The transverse-field Ising model on a 14-site fragment of the simple cubic lattice, at Γ = 4

With Pauli matrices on 14 sites, H = C − Γ Σ Xᵢ and C = Σ J ZᵢZⱼ over 21 bonds:
J = 1 on 1–2, 1–3, 2–4, 2–8, 3–4, 3–10, 4–5, 4–6, 4–11, 5–7, 5–12, 6–7, 6–14, 8–9, 8–11, 9–12, 10–11, 10–13, 11–12, 11–14, 13–14
Bound the lowest energy E₀.

Bounds are rounded outwards (lower ones down, upper ones up), and the values g(b) are rounded down before they are summed. Errors come from the printed bounds.

C is least, −21, in 2 configurations, such as {2,3,5,6,9,11,13} down. So −21 − 14×4 = −77 ≤ E₀ ≤ −56, the energy with every X = 1. Give each site half of its bonds' energy, of size at most ½Σ|J|. Xᵢ anticommutes with that, so E₀ ≥ −4×√(4² + 1²) − 8×√(4² + 1.5²) − 2×√(4² + 2.5²) ≥ −60.103.

No off-diagonal element is positive, so E₀ ≥ min Hψ/ψ over configurations, for any ψ > 0 (Barta). Take ψ = r^(C/2) with r = 0.8857. If flipping site i raises C by 2bᵢ, then Hψ/ψ = Σ g(bᵢ) with g(b) = −b/2 − 4×0.8857ᵇ, which is at least −4.681 at b = 5, −4.28 at 3, −4.138 at 2, −4.043 at 1, −4 at 0, −4.017 at −1, −4.1 at −2, −4.258 at −3, −4.839 at −5. The worst configuration at 8 of the 20 values of C:
C | configurations | down spins of the worst | Hψ/ψ
−21 | 2 | {2,3,5,6,9,11,13} | 2g(5) + 8g(3) + 4g(2) ≥ −60.154
−17 | 8 | {2,3,5,6,9,11} | 2g(5) + 6g(3) + 3g(2) + 2g(1) + g(−2) ≥ −59.642
−15 | 32 | {1,4,7,8,10,12} | g(5) + 7g(3) + 3g(2) + g(1) + g(0) + g(−3) ≥ −59.356
−7 | 864 | {2,3,5,6,9} | 5g(3) + 3g(2) + 2g(1) + 2g(−1) + g(−2) + g(−5) ≥ −58.873
1 | 2920 | {1,7,8,12} | 2g(3) + 3g(2) + 2g(1) + 3g(−1) + g(−2) + 2g(−3) + g(−5) ≥ −58.566
7 | 864 | {1,7,8} | g(3) + 2g(2) + g(1) + g(0) + 3g(−1) + g(−2) + 4g(−3) + g(−5) ≥ −58.621
17 | 8 | {1} | g(2) + 2g(−1) + 3g(−2) + 6g(−3) + 2g(−5) ≥ −59.698
21 | 2 | {} | 4g(−2) + 8g(−3) + 2g(−5) ≥ −60.142
The other 12 values of C give at least −59.254, so Barta's bound is E₀ ≥ −60.154.

The eigenvector certifies −57.37944 ≤ E₀ ≤ −57.37943. It has mean X ≈ 0.97, and weight ≈ 0.0023 on the 2 minima of C. Optimized Barta and Rayleigh bounds, with sizes counted after symmetry, and errors from that upper end relative to the 1.37943 that it gains below −56:
  log ψ ∝ C (1 parameter): −60.141 (200%) and −57.353 (1.9%)
  a weight per bond (4 parameters, 0.1 s): −59.959 (187%) and −57.354 (1.8%)
  + ZᵢZⱼ at distance 2 (10 parameters, 0.3 s): −57.796 (30%) and −57.3780 (0.10%)
  + all ZᵢZⱼ (17 parameters, 0.3 s): −57.505 (9.1%) and −57.37930 (<0.01%)
  + any function of each bᵢ (21 parameters, 0.4 s): −57.425 (3.3%) and −57.37940 (<0.01%)
Minimizing ⟨H⟩ subject only to ⟨O†O⟩ ≥ 0 needs no enumeration. It gives −57.414 (2.5%; 54 moments) with O spanned by 1 and single Paulis, −57.414 (2.5%; 110 moments) with bond ZZ too and −57.38024 (0.059%; 689 moments, 1 s) with all bond strings.

The two simple lower bounds at other fields, each retuned:
Γ | anticommutation ≥ | r | Barta ≥ | E₀ ≤
0.25 | −21.32 | 0.482 | −21.47 | −21.15
1 | −25.47 | 0.685 | −25.75 | −23.55
3 | −47.30 | 0.8534 | −47.38 | −43.93
10 | −141.72 | 0.9515 | −141.73 | −140.52